22 + 3 unequal charges on the sphere S² with the Yukawa repulsion exp(−2r)/r

25 classical particles lie on the unit sphere in ℝ³: 22 of kind A with charge q = 1 and 3 of kind B with charge q = 3. A pair at chord distance r has the energy qq′ times exp(−2r)/r. Enclose the lowest total energy E₀.

Bounds are rounded outwards (lower ones down, upper ones up). Unless stated otherwise, gaps come from the printed bounds.

Write exp(−2r)/r as f(t), with t = x·y = 1 − r²/2. The zonal polynomials of S² are P₁ = t, P₂ = (3t² − 1)/2, P₃ = (5t³ − 3t)/2, P₄ = (35t⁴ − 30t² + 3)/8, … By the addition theorem, Σ_ij z_i z_j P_k(t_ij) ≥ 0 for any weights z.

First take z = q. Then any h = Σ c_k P_k ≤ f with c₁, c₂, … ≥ 0 gives E₀ ≥ [961c₀ − 49h(1)]/2, as Σq = 31 and Σq² = 49. That is the Delsarte–Yudin problem for M = 961/49 ≈ 19.612 equal particles. If their low multipoles vanished, a particle's partners would have Σ t^j = M⟨t^j⟩ − 1, with the uniform average ⟨t^j⟩, that is −1, 5.5374, −1, 2.9224, −1, 1.8017, … The best h of degree m touches f at the nodes t of their Gauss or Radau rule, with weights w, and proves 24.5 Σ w f. The table uses the unrounded t and w.
m | t (w) | f(t) | lower bound
1 | −0.054 (18.61) | 0.03777 | 17.2
2 | −1 (4.61), 0.258 (14) | 0.009158, 0.07175 | 25.6
3 | −0.607 (9.13), 0.479 (9.48) | 0.01546, 0.1271 | 32.99
4 | −1 (1.99), −0.349 (9.25), 0.573 (7.37) | 0.009158, 0.02279, 0.1704 | 36.36
5 | −0.802 (4.8), −0.112 (7.9), 0.631 (5.91) | 0.01182, 0.03399, 0.2088 | 38.21
6 | −1 (0.96), −0.661 (5.27), −0.010 (6.98), 0.649 (5.41) | 0.009158, 0.01434, 0.04099, 0.2234 | 38.67

A single h touches f at the same t for all pairs, whatever their charges. Instead give pairs of the kinds a and b their own h_ab = c_ab + Σ G_k[a, b] P_k ≤ f. If the matrices G_k are positive semidefinite, each multipole term T_k = ½ Σ_ij q_i q_j G_k[a_i, a_j] P_k(t_ij) is nonnegative, and E is a constant plus Σ_pairs qq′(f − h_ab) + Σ T_k. A certificate of degree 4, checked in interval arithmetic, is
h_AA = 0.11152 + 0.2276 P₁ + 0.2009 P₂ + 0.1321 P₃ + 0.0562 P₄
h_AB = 0.10349 + 0.1911 P₁ + 0.1533 P₂ + 0.0839 P₃ + 0.0272 P₄
h_BB = 0.0932 + 0.1605 P₁ + 0.117 P₂ + 0.0538 P₃ + 0.0132 P₄
The G_k pass an exact positivity test, with determinants 1.1×10⁻⁵, 4.4×10⁻⁶, 6.8×10⁻⁵, 2.0×10⁻⁶. The constant is qq′c_ab for each pair, less ½q² Σ_k G_k[a, a] for each particle:
E₀ ≥ 231 × 0.11152 + 198 × 0.10349 + 27 × 0.0932 − 11 × 0.6168 − 13.5 × 0.3445 = 37.33299.

Semidefinite programs give the best certificates. The middle columns are the dual optimum's nearest shell with at least 0.05 partners, as t (partners), and are uncertified.
degree | A around A | A around B | B around B | lower bound | seconds
1 | −0.018 (21) | −0.082 (22) | −0.149 (2) | 17.2 | 0.09
2 | 0.306 (16.16) | 0.217 (15.46) | 0.119 (2) | 25.8 | 0.1
4 | 0.64 (8.37) | 0.507 (8.31) | 0.356 (1.32) | 37.35 | 0.2
6 | 0.744 (5.2) | 0.564 (7.87) | 0.346 (0.63) | 40.742 | 0.3
8 | 0.758 (4.46) | 0.615 (6.96) | −0.164 (0.97) | 41.357 | 0.4
13 | 0.76 (4.41) | 0.616 (6.92) | −0.106 (0.51) | 41.378 | 0.7
22 | 0.76 (4.39) | 0.616 (6.91) | −0.101 (0.61) | 41.382 | 1.2

The best of 800 numerical descents (point group C3) has its nearest pairs in these ranges (up to four in a row).
pairs | t (partners) | energy of all such pairs
A around A | 0.8 to 0.67 (4.36), 0.45 to 0.18 (5.18), 0.12 (0.82), 0.004 (0.27) | 24.646
A around B | 0.66 to 0.57 (7), 0.12 to 0.04 (5), −0.24 (1), −0.44 to −0.49 (2) | 16.011
B around B | −0.14 (2) | 0.868
So 41.382 ≤ E₀ ≤ 41.525. Relative to the upper bound, the gap is 6.9% with a single h of degree 6, and with matrices 59% at degree 1, 38% at 2, 10% at 4, 1.9% at 6, 0.40% at 8, 0.35% at 13 and 0.34% at 22.

From unrounded values, the last gap comes from f − h on AA pairs (33%), f − h on AB pairs (15%), T₈ (10%), T₆ (9%) and other terms, each no larger (33% in all). In the degree-22 certificate, the top eigenvectors of G₁, G₂, …, times the charges, weight a B 2.33, 2.05, 1.68, 1.23, 0.71, 0.09, −0.64, −1.82 times as much as an A, against the charge ratio 3.